Two spinless fermions in a double well, in one dimension

Two spinless fermions (ħ = m = 1) move in the continuum on the whole line, in the potential v(x) = −2 exp(−(x + 1.5)²/0.5625) − 3 exp(−(x − 1.5)²/0.5625). They have the Gaussian repulsion w(r) = 2 exp(−4r²). E is the lowest level.

Bounds, including those on v, orbital energies and Onsager's cost, are rounded outwards (lower ones down, upper ones up). Tabulated gaps come from the printed numbers.

Cutting the line at ±7 with Neumann conditions can only lower E, and v ≥ −0.001 outside. With one or two particles out there, their repulsion dropped and the rest bounded as below, the energy is at least −1.702 − 0.001 = −1.703 or −2 × 0.001 = −0.002. So a lower bound for |x| < 7 holds on the whole line, up to −1.703.

Inside the cuts, orbitals 1 to 4 have energies of at least −1.70177, −0.99514, −0.03059, 0.04011. Dropping w gives E ≥ −1.70177 − 0.99514 = −2.69691.

Onsager: w is positive definite, so the two particles with countercharges 0.4 and 0.5 at −1.5 and 1.5 have energy ≥ 0, self-terms included. In place of their repulsion, v gains 0.4w(|x + 1.5|) + 0.5w(|x − 1.5|), at a cost of ½(2 + 0.4² + 0.5²)w(0) + 0.2w(3) ≤ 2.411. The new levels inside the cuts give E ≥ −1.150 − 0.599 − 2.411 = −4.160, worse than dropping w.

A preliminary trial state gives E ≤ −2.69. Bazley's inequality w ≥ P[P(w + c)⁻¹P]⁻¹P − c holds for any projection P and shift c > 0. If P keeps the orbital products with energy under the cutoff −2.69 + c, all others stay at or above −2.69, and a finite matrix gives the bound. For the orbitals (1,2) alone, ⟨w⟩ ≈ 0.0119 − 0.0094 ≈ 0.0025 would become 1/0.9984 − 1 ≈ 0.0016 at c = 1. The cutoff −1.69 keeps (1,2) and (1,3), where 1/(w + 1) ≈ [[0.998, −0.005], [−0.005, 0.966]]. From unrounded entries and orbital energies, H becomes [[−2.695, 0.005], [0.005, −1.698]], which gives −2.696. The best trial state's main configurations in the first eight orbitals have these uncertified weights.
orbitals | energy | in that matrix's lowest state | in the best trial state
(1,2) | −1.70177 − 0.99514 = −2.69691 | 1.0000 | 0.9999
all others | – | under 0.0005 | 0.0001

Rayleigh–Ritz with walls at ±7 gives upper bounds, and gaps are relative to w's effect, 0.00225.
c | cutoff | Neumann states | lower | upper | gap | time
1 | −1.69 | 2 | −2.69527 | −2.69446 | 36% | 60 ms
1.5 | −1.19 | 5 | −2.69510 | −2.69448 | 28% | 70 ms
3 | 0.31 | 20 | −2.69487 | −2.69452 | 16% | 70 ms
5 | 2.31 | 53 | −2.69476 | −2.69456 | 8.9% | 70 ms
10 | 7.31 | 131 | −2.694687 | −2.694623 | 2.8% | 0.10 s
30 | 27.31 | 446 | −2.6946651 | −2.6946598 | 0.24% | 0.56 s
With fewer states, Neumann cuts at ±2 give −3.498 inside but only −4.081 outside, and walls there give −1.193. Neumann cuts at ±4 give −2.699 inside and −1.704 outside, and walls there give −2.690. Altogether −2.6946651 ≤ E ≤ −2.6946598. Even without w, the enclosures of the orbital energies would leave a gap of 2.7×10⁻⁶.

Other repulsions give:
w | E
0.2 exp(−4r²) | [−2.69666, −2.69664]
0.5 exp(−4r²) | [−2.69630, −2.69628]
exp(−4r²) | [−2.69572, −2.69571]
3 exp(−4r²) | [−2.69372, −2.69370]